Free energy of the spin-½ XYZ model on the Shastry–Sutherland lattice with two types of bond at T = 12

The infinite Shastry–Sutherland lattice has sites A, B, C and D in each cell (x,y). With a bare letter meaning cell 0, the bonds of type 1 are the translates of A–B, A–B(−1,0), A–C, A–C(0,−1), A–D(−1,−1), B–D, B–D(0,−1), C–D and C–D(−1,0); those of type 2 are the translates of B–C. Each site has Pauli matrices X, Y, Z, and H is the sum of −XᵢXⱼ + 2 YᵢYⱼ − 3 ZᵢZⱼ over bonds of type 1 and −2 XᵢXⱼ + 4 YᵢYⱼ − 6 ZᵢZⱼ over bonds of type 2. Bound f = −T ln tr e^(−H/T) per site.

Bounds are rounded outwards (lower ones down, upper ones up). Gaps and their scale Δ come from the printed numbers, and Δ is rounded up.

Cover the lattice with copies of a tile of N sites. The product of their Gibbs states gives Nf ≤ −T ln tr e^(−H_tile/T) + ⟨cut bonds⟩ (Gibbs–Bogoliubov). For a lower bound, put bonds related by H's symmetries in one class, and divide each coupling in the tile by the share of its class that the tiles keep. H is then the mean of that tiling's symmetric images, and as f is concave in H, Nf is at least the scaled tile's free energy.

The tile 1 = A, 2 = B, 3 = C, 4 = D has these levels.
even number of ↓: −4 − 4√19, −6 − 6√5, 4 (×3), −6 + 6√5, 8, −4 + 4√19
odd number of ↓: −2 − 2√29, −12, 4 − 4√5, 0, 4 (×2), −2 + 2√29, 4 + 4√5
The trace is e^(1.79) + e^(1.62) + e^(1.06) + e^(1) + e^(0.41) + … ≈ 24.92, and the cut bonds average zero, so f ≤ −9.6470. It lacks a class of bond, and so gives no lower bound.

These are the bounds from the tiles found to keep the most squared coupling, with times that leave out that search.
N | bonds kept | f ≥ | f ≤ | time
4 | 5 of 10 | – | −9.6470 | <0.01 s
8 | 12 of 20 | −11.6756 | −9.7640 | 0.03 s

Now order the sites by y, then x, then letter. Give each a shield, a few earlier sites, and let h be its bonds to earlier sites. By strong subadditivity, f is at least the mean over sites of ⟨h⟩ − T[S(site and shield) − S(shield)]. Each term alone is at least −T ln λmax(R), where R is e^(−h/T) traced over the site.
A has the earlier neighbours B(−1,0), C(0,−1), D(−1,−1), and R has eigenvalues 2.106 (×4), 2.341 (×2), 2.760 (×2). Its shield then grows by D(−1,0), D(0,−1).
B has the earlier neighbours A, D(0,−1), and R has eigenvalues 2.000, 2.162, 2.306, 2.392. Its shield then grows by D(−1,0), C(1,−1), D(1,−1).
C has the earlier neighbours B, A, D(−1,0), and R has eigenvalues 2.146 (×2), 2.474 (×2), 2.760 (×2), 3.497 (×2). Its shield then grows by D(1,−1), D(−2,0).
D has the earlier neighbours C, B, and R has eigenvalues 2.000, 2.162, 2.306, 2.392. Its shield then grows by D(1,−1), D(−1,0), C(1,−1).
So −3 ln(2.760 × 2.392 × 3.497 × 2.392) gives f ≥ −12.04. The Markov entropy decomposition instead minimizes that mean over density matrices that agree wherever their images under H's symmetries overlap, with shields grown to k sites. Its gap to the best tiling's f ≤ −9.7640 is given relative to Δ = 2.27, the most that the best lower bound lets f lie below −T ln 2.
k | unknown averages | f ≥ | gap/Δ | time
2 | 54 | −11.0572 | 57% | 0.1 s
3 | 105 | −10.9121 | 51% | 0.2 s
4 | 411 | −10.6445 | 39% | 0.6 s
5 | 1692 | −10.5784 | 36% | 10 s

These are some uncertified averages in the density matrices that attain those bounds.
average | k = 2 | k = 3 | k = 5
⟨XX⟩ on A, B | 0.107 | 0.101 | 0.112
⟨YY⟩ on A, B | −0.103 | −0.100 | −0.111
⟨ZZ⟩ on A, B | 0.499 | 0.502 | 0.425
⟨XX⟩ on A, B(−1,0) | 0.107 | 0.110 | 0.107
⟨YY⟩ on A, B(−1,0) | −0.129 | −0.135 | −0.131
⟨ZZ⟩ on A, B(−1,0) | 0.533 | 0.488 | 0.406
⟨XX⟩ on A, D(−1,−1) | 0.117 | 0.120 | 0.119
⟨YY⟩ on A, D(−1,−1) | −0.117 | −0.120 | −0.119
⟨ZZ⟩ on A, D(−1,−1) | 0.441 | 0.411 | 0.409

With translations as the only lattice symmetry, k = 3 gives −10.9491. For comparison, the high-temperature series −T ln 2 − (91/4)T⁻¹ − (111/2)T⁻² + (1539/8)T⁻³ is no bound. It is set beside the bounds on f here.
T | k = 3 ≥ | tiles ≤ | series
48 | −33.848 | −33.612 | −33.767
24 | −17.848 | −17.339 | −17.666
12 | −10.913 | −9.764 | −10.488
6 | −9.107 | −6.890 | −8.602
3 | −9.098 | −6.201 | −8.704